Is there a gap in a qubit chain with the move 010 ↔ 100?

Each site of an infinite chain has the states |0⟩, |1⟩, and H = Σhᵢ, where hᵢ acts on 3 consecutive sites as P₁ + (1/2)P₂, with orthogonal projectors on
P₁: 2|010⟩ − 3|100⟩
P₂: |110⟩
Bound Δ, the infimum of the positive spectrum over all finite defects and domain walls between zero-energy states.

All bounds are rounded outwards (lower ones down, upper ones up). The percentage width comes from the printed bounds, as does the percentage after “at least”, which is rounded down.

The moves conserve the count N(1). Up to period 3, the repeating patterns on which no term acts are 0 and 1.

Upper bounds. H maps a finite defect in such patterns only to other shapes and positions of it, and any positive level among these is at least Δ (z is the Bloch phase per step, tried at ±1). A search of hundreds of defects for low levels gave these examples:
- …111 00110 111… and …111 010110 111… form a closed class, which stays in place. On it 13H = [[22,−6], [−6,17]]. Here the lowest level is 1.
- …111 00 111… and …111 010 111… form a closed class, which stays in place. On it 26H = [[31,−12], [−12,21]]. Here the lowest level is 1/2.
- …000 1 000… only hops, in steps of 1. On it 13H = 13 − 6z − 6z⁻¹. At z = 1 this is 1/13.
- …000 1010 111… reaches more than 1000 shapes. Keeping 3, 10, 40, 200, 1000 of them, always adding the narrowest neighbour (widths up to 5, 7, 11, 22, 47), and minimizing ⟨H²⟩/⟨H⟩, which ignores zero modes, gives Δ ≤ 0.412, 0.196, 0.0655, 0.055653, 0.0555872.

On 4 sites, h₁+h₂ splits the strings on which it acts into connected classes:
0010 0100 1000: [[4,−6,0], [−6,13,−6], [0,−6,9]]/13, eigenvalues 0, 7/13, 19/13
0101 1001: [[4,−6], [−6,9]]/13, eigenvalues 0, 1
0110 (and 2 more with this spectrum): 1/2
1010 1100: [[8,−12], [−12,31]]/26, characteristic polynomial 26x² − 39x + 4, eigenvalues (39 − √1105)/52, (39 + √1105)/52

On 5 sites, h₁+h₂+h₃ has these classes:
00010 00100 01000 10000: [[4,−6,0,0], [−6,13,−6,0], [0,−6,13,−6], [0,0,−6,9]]/13, characteristic polynomial x(x − 1)(169x² − 338x + 97), eigenvalues 0, (13 − 6√2)/13, 1, (13 + 6√2)/13
00101 01001 10001: [[4,−6,0], [−6,13,−6], [0,−6,9]]/13, eigenvalues 0, 7/13, 19/13
00110 (and 6 more with this spectrum): 1/2
01010 01100 10010 10100 11000: [[16,−12,−12,0,0], [−12,31,0,0,0], [−12,0,26,−12,0], [0,0,−12,26,−12], [0,0,0,−12,31]]/26, eigenvalues 0.0823, 0.527, 1.12, 1.49, …
01011 10011: [[4,−6], [−6,9]]/13, eigenvalues 0, 1
10101 11001: [[8,−12], [−12,31]]/26, characteristic polynomial 26x² − 39x + 4, eigenvalues (39 − √1105)/52, (39 + √1105)/52
11010 11100: [[21,−12], [−12,31]]/26, eigenvalues 1/2, 3/2

Lower bounds. Let εₘ be the least nonzero level of m consecutive terms with open ends. Terms more than 2 apart commute, so their products are ≥ 0, and ‖h‖ ≤ 1. Squaring the block and adding its translates, as Knabe did, then gives Δ ≥ (mεₘ − 2²)/(m − 2), which no length below makes positive. More flexibly, a semidefinite program makes Σᵢⱼhᵢhⱼ/(m − |i − j|) − γΣhᵢ/m + Y⊗1 − 1⊗Y ≥ 0 on the block, where Y acts on the excited states of m − 1 terms, within each class of strings that they connect. Over all translates Y cancels and only distant products are missing, so H² ≥ γH and Δ ≥ γ.
m | largest matrix | εₘ ≥ | in the class of | unknowns in Y | γ | seconds
3 | 5 | 0.0822 | 01010 | 10 | fails (≈ −0.092) | 0.03
4 | 9 | 0.0697 | 001010 | 38 | 0.0555870 | 0.1
5 | 14 | 0.0636 | 0001010 | – | not run | 0.03
6 | 28 | 0.0603 | 00001010 | – | not run | 0.05
7 | 48 | 0.0584 | 000001010 | – | not run | 0.1
8 | 90 | 0.0573 | 0000001010 | – | not run | 0.2
9 | 165 | 0.0567 | 00000001010 | – | not run | 0.4

What mattered at m = 4. Each version of that inequality is limited by a worst block state (uncertified), whose products at distance 0, 1, … add up to about the best γ, in units of its energy. With Y = 0 it has 12, 32, 31, 25% of its energy on successive terms, whereas Y forces equal shares.
version | % of its energy in the leading parts of h | products by distance | γ
Y = 0 | P₁: 59, P₂: 41 | 0.794, −0.649, −0.380, 0.0002 | none
no products beyond distance 2 | P₂: 53, P₁: 47 | 0.7348, −0.4730, −0.2128 | 0.0490
full | P₁: 51, P₂: 49 | 0.7553, −0.6073, −0.0924, ≈0 | 0.0555870

So 0.0555870 ≤ Δ ≤ 0.0555872, a width of under 0.001% of the upper bound. The level ε₉ exceeds Δ by at least 2.0%.